Closed-form bounds for a benzenoid C₃₃H₁₉ radical of eight rings in the Hubbard model

The molecule is C₃₃H₁₉, with the SMILES [CH]1C=CC=C2C=CC3=CC4=CC=C5C=C6C(=CC7=CC=CC8=CC=CC6=C87)C=C5C4=CC3=C12. Its 33 carbons, numbered in that order, have one π orbital each, and the 40 bonds are 1–2–…–27, 28–29–30–31–32–33, 1–33, 5–33, 8–32, 10–30, 13–29, 15–26, 16–28, 18–27 and 22–27. The Hamiltonian is H = −t Σ hᵢⱼ + U Σ nᵢ↑nᵢ↓, where hᵢⱼ = Σσ (c†ᵢσ cⱼσ + h.c.) hops along a bond. Here t = 1 and U = 4, so energies are in units of t.

We bracket E₀, the lowest energy of this finite lattice model with 33 π electrons, from the bond graph and its spectrum. Working figures are rounded, while bounds come from interval arithmetic.

Bounds are rounded outwards (lower ones down, upper ones up), and working figures to the nearest. Gaps and percentages come from the printed bounds.

The graph is bipartite, with the 17 atoms 1, 3, 5, 7, 9, 11, 13, 15, 17, 19, 21, 23, 25, 27, 28, 30 and 32 on one sublattice and 16 on the other, so by Lieb's theorem the ground state has spin 1/2. Its adjacency matrix A has one zero eigenvalue, and the others are ±x, where y = x² solves y¹⁶ − 40y¹⁵ + 719y¹⁴ − … + 5300 = 0. So x = 2.57695, 2.47412, 2.27879, 1.99345, 1.76165, 1.74647, 1.51536, 1.45172, 1.33410, 1.18959, 1.07468, 1 (twice), 0.77590, 0.54383 and 0.51604. Dropping the repulsion gives E₀ ≥ −2Σx ≥ −46.466.

At half filling the repulsion equals 2Σ(nᵢ − 1)². Shared equally among each atom's bonds, it leaves 40 dimers, whose lowest states are singlets at w/2 − √(w²/4 + 4), with w the mean of 4/degree over the two ends.

degrees | bonds | w | energy ≥
2 and 2 | 9 | 2 | −1.2361
2 and 3 | 20 | 5/3 | −1.3334
3 and 3 | 11 | 4/3 | −1.4416

These add up to −53.6505, worse than dropping the repulsion. Give each atom all of its repulsion and half of each hop. Its d neighbours act as one orbital with hopping √d/2, so that star's lowest energy is 1 − √(1 + d). With 19 of degree 2 and 14 of degree 3, E₀ ≥ −19×0.7321 − 14×1.0000 = −27.9099.

Langer and Mattis's bound splits H − 33 by spin, into two copies of Tσ + Σsᵢ(nᵢσ − ½), where Tσ is one spin's hopping and sᵢ = 2nᵢ,−σ − 1 = ±1 is conserved. With s the diagonal matrix of those signs, each is at least −½tr√(A² + 1 − (As + sA)). Changing sign on one sublattice reverses only the last term, so by concavity it can be dropped:
E₀ ≥ 33 − tr√(A² + 1) ≈ 33 − 2(2.7642 + 2.6686 + 2.4886 + 2.2302 + 2.0257 + 2.0125 + 1.8156 + 1.7628 + 1.6673 + 1.5541 + 1.4680 + 2×1.4142 + 1.2657 + 1.1383 + 1.1253) − 1 = −25.6306, and the certified bound is E₀ ≥ −25.631.

For upper bounds, let the two spins fill the negative levels of −A with opposite staggered potentials ±Δ. At Δ = 1.5, with ω = √(x² + Δ²), each eigenvalue ±x contributes −x²/ω to the hopping energy and Δ/ω to the total staggered moment.

x | eigenvalues | ω | x²/ω | Δ/ω
2.57695 | 2 | 2.9817 | 2.2271 | 0.5031
2.47412 | 2 | 2.8933 | 2.1157 | 0.5184
2.27879 | 2 | 2.7282 | 1.9034 | 0.5498
1.99345 | 2 | 2.4948 | 1.5929 | 0.6013
1.76165 | 2 | 2.3137 | 1.3413 | 0.6483
1.74647 | 2 | 2.3022 | 1.3249 | 0.6516
1.51536 | 2 | 2.1322 | 1.0770 | 0.7035
1.45172 | 2 | 2.0875 | 1.0096 | 0.7186
1.33410 | 2 | 2.0074 | 0.8866 | 0.7472
1.18959 | 2 | 1.9145 | 0.7392 | 0.7835
1.07468 | 2 | 1.8452 | 0.6259 | 0.8129
1.00000 | 4 | 1.8028 | 0.5547 | 0.8320
0.77590 | 2 | 1.6888 | 0.3565 | 0.8882
0.54383 | 2 | 1.5955 | 0.1854 | 0.9401
0.51604 | 2 | 1.5863 | 0.1679 | 0.9456
0.00000 | 1 | 1.5000 | 0.0000 | 1.0000

The hopping energy is −33.3256, and the moment per atom is m = 0.73795. Each atom's double occupancy is (1 − mᵢ²)/4, and uneven moments only lower the total, so this spin-density wave's repulsion is at most 33(1 − m²) ≈ 15.0292, and E₀ ≤ −18.296. A self-consistent unrestricted determinant reaches −18.355, with |n↑ − n↓| = 0.78 (17), 0.77 (4, 6, 7, 9, 11, 12, 14, 19, 21, 23, 25, 28, 31), 0.76 (1, 2, 3, 20, 24), 0.68 (15, 26, 27, 29, 30, 32, 33) and 0.67 (5, 8, 10, 13, 16, 18, 22) on the atoms in brackets.

A product of singlets puts the six-electron ground state on the hexagons {1, 2, 3, 4, 5, 33}, {8, 9, 10, 30, 31, 32}, {13, 14, 15, 16, 28, 29} and {18, 19, 20, 21, 22, 27} (at most −3.6687 each) and the two-electron one on 6–7, 11–12, 23–24 and 25–26 (2 − √8 = −0.8284 each), and leaves one electron on atom 17. The other 12 bonds average to zero, so E₀ ≤ −17.988.

With the unrestricted determinant, −25.631 ≤ E₀ ≤ −18.355, a gap of 40% of that state's binding energy from separate atoms. Redoing the closed-form constructions at other U gives:

U | E₀ ≥ | ≤ spin-density wave | ≤ product of singlets | gap to the best of these
0.5 | −42.680 | −42.344 | −36.163 | 0.79%
1 | −39.310 | −38.223 | −32.650 | 2.8%
2 | −33.667 | −30.050 | −26.581 | 12%
8 | −16.715 | −9.758 | −10.080 | 66%
16 | −9.450 | −4.968 | −5.226 | 81%